The ground-state spin of spins 2 on a square bipyramid

All 6 sites have spin s = 2. H = Σ J Sᵢ·Sⱼ over 12 bonds:
J = 3 on 1–2, 1–4, 2–3, 3–4
J = 1 on 1–5, 1–6, 2–5, 2–6, 3–5, 3–6, 4–5, 4–6
Without diagonalizing, which total spin from 0 to 12 has the least energy E(S)? M is the total Sᶻ.

Bounds are rounded outwards (lower ones down, upper ones up). Differences and the percentage come from the printed bounds.

Lieb–Mattis fails on the loop 1–2–5–1, with its 3 antiferromagnetic bonds. A best collinear state turns 2, 4 down and frustrates 1–5, 1–6, 3–5, 3–6, for an energy −80 + 2×16 = −48 and |M| = 4. Others tie with it at |M| = 0.

S(A) sums the spins on the sites A, and a ⊗ b → c gives the sizes of two spins and of their sum. In a coupled state Sᵢ acts as gᵢS(A) (projection theorem), with g = 1 at first. Joining A to B adds the energy K times the product S(A)·S(B), where K = Σ J gᵢgⱼ over the bonds between them:
  Align S(1,3) to 4: g = 1/2.
  Align S(2,4) to 4: g = 1/2.
  Align S(5,6) to 4: g = 1/2.
  S(1,3) with S(2,4), 4 ⊗ 4 → 1: product (2 − 20 − 20)/2 = −19, K = 4×3×(1/2)×(1/2) = 3, energy −57; g scales by 1/2 and 1/2.
  S(1,2,3,4) with S(5,6), 1 ⊗ 4 → 3: product (12 − 2 − 20)/2 = −5, K = 8×1×(1/4)×(1/2) = 1, energy −5.
So min E ≤ −57 − 5 = −62, with S = 3. DMRG finds nothing lower, which leaves E(3) ≤ −62. Any sector with a lower bound above that is out.

Split H − 8M into solvable pieces and their symmetry images, whose minima add up to a lower bound. M′ is a piece's own M:
  0.25 S(1,2,5)² − 1.5M′ is least at spin 2: 0.25×6 − 1.5×2 = −1.5 [8 images]
  2 S(1,3)·S(2,4) − 2M′ is least at 4 ⊗ 4 → 0: 2×(−20) − 2×0 = −40
Bonds in several pieces get their full J: 2 + 2×0.5 = 3 on 1–2; 2×0.5 = 1 on 1–5 (and bonds equivalent by symmetry). The pieces' fields total 2 + 4×1.5 = 8 on 1, 2, 3, 4; 4×1.5 = 6 on 5, 6. The field missing on single spins costs at most 2×2×2 = 8. Subtract the squares' s(s+1) terms, 36. The sum is −8×1.5 − 40 − 8 − 36 = −96, so at M = S, E(S) ≥ −96 + 8S. That reaches −62 at S ≈ 4.25, and excludes S ≥ 5.

A moment bound minimizes ⟨H⟩ requiring only ⟨O†O⟩ ≥ 0 for spin polynomials O of a given degree (at degree 3, scalars and vectors on connected sites), and that S² acts as S(S+1) in the moments used. Optimality adds two facts about a sector's lowest state: ⟨[H, Sᵢ·Sⱼ×Sₖ]⟩ = 0, and ⟨[O, [H, O]]⟩ ≥ 0 for O = Σ c Sᵢ·Sⱼ. Certified bounds on E(S) (costs are for S = 3), with a dash where one wasn't run:
S | multiplets | degree 1 (4 moments, <0.1 s) ≥ | degree 2 (24, <0.1 s) ≥ | + optimality (24, <0.1 s) ≥ | + degree 3 (97, 0.7 s) ≥ | trial ≤
0 | 65 | −72.001 | −60.001 | – | – | –
1 | 180 | −73.001 | −60.126 | – | – | –
2 | 260 | −75.001 | −61.126 | −61.126 | −61.126 | −60.999
3 | 295 | −75.942 | −62.001 | −62.001 | −62.001 | −62.000
4 | 285 | −73.818 | −60.001 | −60.001 | −60.001 | −59.999
The spins not listed are already excluded.

Degree 1 removes none; degree 2 removes S = 0, 1, 2 and 4. E(3) is enclosed to 0.001 (0.0016% of 62). So the ground state has S = 3, and not the collinear 0 or 4. The lowest level of another spin lies between −61.126 + 62 = 0.874 and −60.999 + 62.001 = 1.002 higher. In H − hM, no higher spin crosses before h = −60.001 + 62 = 1.999.

Uncertified mean ⟨Sᶻᵢ⟩ at M = S = 3 in the last relaxation (trial state in brackets): −0.19 (−0.19) on {1,2,3,4}, 1.88 (1.88) on {5,6}.